Exact dimer ground states of a spin-(½, ½, 1, 1, ½) chain with two dimers and a lone spin per cell

Each cell n ∈ ℤ has spins aₙ, bₙ, cₙ, dₙ and fₙ of lengths ½, ½, 1, 1 and ½ (ħ = 1), in that order. With Tₙ = aₙ + bₙ and Uₙ = cₙ + dₙ,

H = D + λV, D = Σₙ [0.5 Tₙ² + 0.5 Uₙ²], V = Σₙ [fₙ·Tₙ₊₁ + 2 cₙ·Tₙ + aₙ·Uₙ + fₙ·Uₙ].

Singlets on these dimers have energy 0. Bracket the range −λ₋ ≤ λ ≤ λ₊ in which no state is lower.

Bounds are rounded outwards (lower ones down, upper ones up), but values after ≈ are rounded to the nearest. Percentages come from the printed bounds.

If C is a spin, or a sum of spins, outside a dimer of total spin T, and has length at most ℓ, then −r T²/2 ≤ C·T ≤ ℓ T²/2, with r = 1 for ℓ = ½ and ℓ + 1 otherwise, the triplet being the worst case. H ≥ 0 as long as each dimer's term in D pays for its terms in λV.

For λ > 0, the terms of V, grouped by dimer, obey (fₙ₋₁ + cₙ)·Tₙ + cₙ·Tₙ ≥ −(5/2 + 2) Tₙ²/2 and (aₙ + fₙ)·Uₙ ≥ −2 Uₙ²/2, so λ₊ ≥ 2/9. H is also the sum of the translates of

0.5 T₂² + 0.5 U₂² + λ[f₁·T₂ + 2 c₂·T₂ + a₂·U₂ + f₂·U₂],

which on f₁…f₂ first turns negative at |λ| = 0.3241 for total spin 0, 0.3659 for 1, 0.5076 for 2 and 1.9326 for 3 (and no sooner for any other), so λ₊ ≥ 0.324.

Any state with ⟨λV⟩ < 0 wins once |λ| > ⟨D⟩/|⟨V⟩|. Trial states that gained little or nothing are left out. As a product state that repeats every two cells, couple a₁ with b₁ to a singlet, so that ⟨a₁·b₁⟩ = −3/4; likewise f₁ with b₂; couple c₁ with d₁ to a singlet, so that ⟨c₁·d₁⟩ = −2; couple a₂ + d₂ (spin 3/2) with c₂ to total spin ½, pointing up, so that ⟨a₂·c₂⟩ = −5/6, ⟨c₂·d₂⟩ = −5/3, ⟨aᶻ₂⟩ = 5/18, ⟨dᶻ₂⟩ = 5/9 and ⟨cᶻ₂⟩ = −1/3; point f₂ down. Per cell this has ⟨D⟩ = 13/24 and ⟨V⟩ = −103/72, so λ₊ ≤ 39/103 ≈ 0.3786. The best state of a finite run, with singlets and unpolarized lone spins elsewhere, gives λ₊ ≤ 0.3583 on f₁…d₂ (total spin ½) and 0.3241 on f₁…f₂ (0). Optimally weighted clusters of up to 6 spins add nothing visible to 0.324. So 0.324 ≤ λ₊ ≤ 0.3241. The upper bound comes from the finite run f₁…f₂, by a separate certificate that is not printed.

For λ < 0, the terms of −V, grouped by dimer, obey −(fₙ₋₁ + cₙ)·Tₙ − cₙ·Tₙ ≥ −(3/2 + 1) Tₙ²/2 and −(aₙ + fₙ)·Uₙ ≥ −Uₙ²/2, so λ₋ ≥ 2/5. H is also the sum of the translates of

0.5 T₂² + 0.5 U₂² + λ[f₁·T₂ + 2 c₂·T₂ + a₂·U₂ + f₂·U₂],

which on f₁…f₂ first turns negative at |λ| = 0.5839 for total spin 1, 0.5375 for 2, 0.6642 for 3 and 0.8889 for 4 (and no sooner for any other), so λ₋ ≥ 0.537.

As a product state that repeats every cell, couple b₁ + c₁ (spin 3/2) with d₁ to total spin ½, pointing up, so that ⟨b₁·d₁⟩ = −5/6, ⟨c₁·d₁⟩ = −5/3, ⟨bᶻ₁⟩ = 5/18, ⟨cᶻ₁⟩ = 5/9 and ⟨dᶻ₁⟩ = −1/3; point a₁, f₁ up. Per cell this has ⟨D⟩ = 11/9 and ⟨V⟩ = 13/6, so λ₋ ≤ 22/39 ≈ 0.5641. Finite runs give λ₋ ≤ 0.5376 on f₁…f₂ (total spin 2). Sharing each term among its copies in a cluster, equally or optimally, gives these lower bounds on λ₋:

best cluster tried of each length | equal shares | optimized | short of 0.5376 by | time
f₁…f₂ | 0.5375 | 0.5375 | 0.019% | 0.02 s

So 0.5375 ≤ λ₋ ≤ 0.5376. The lower bound comes from the row f₁…f₂, and the upper from the finite run f₁…f₂, by separate certificates that are not printed.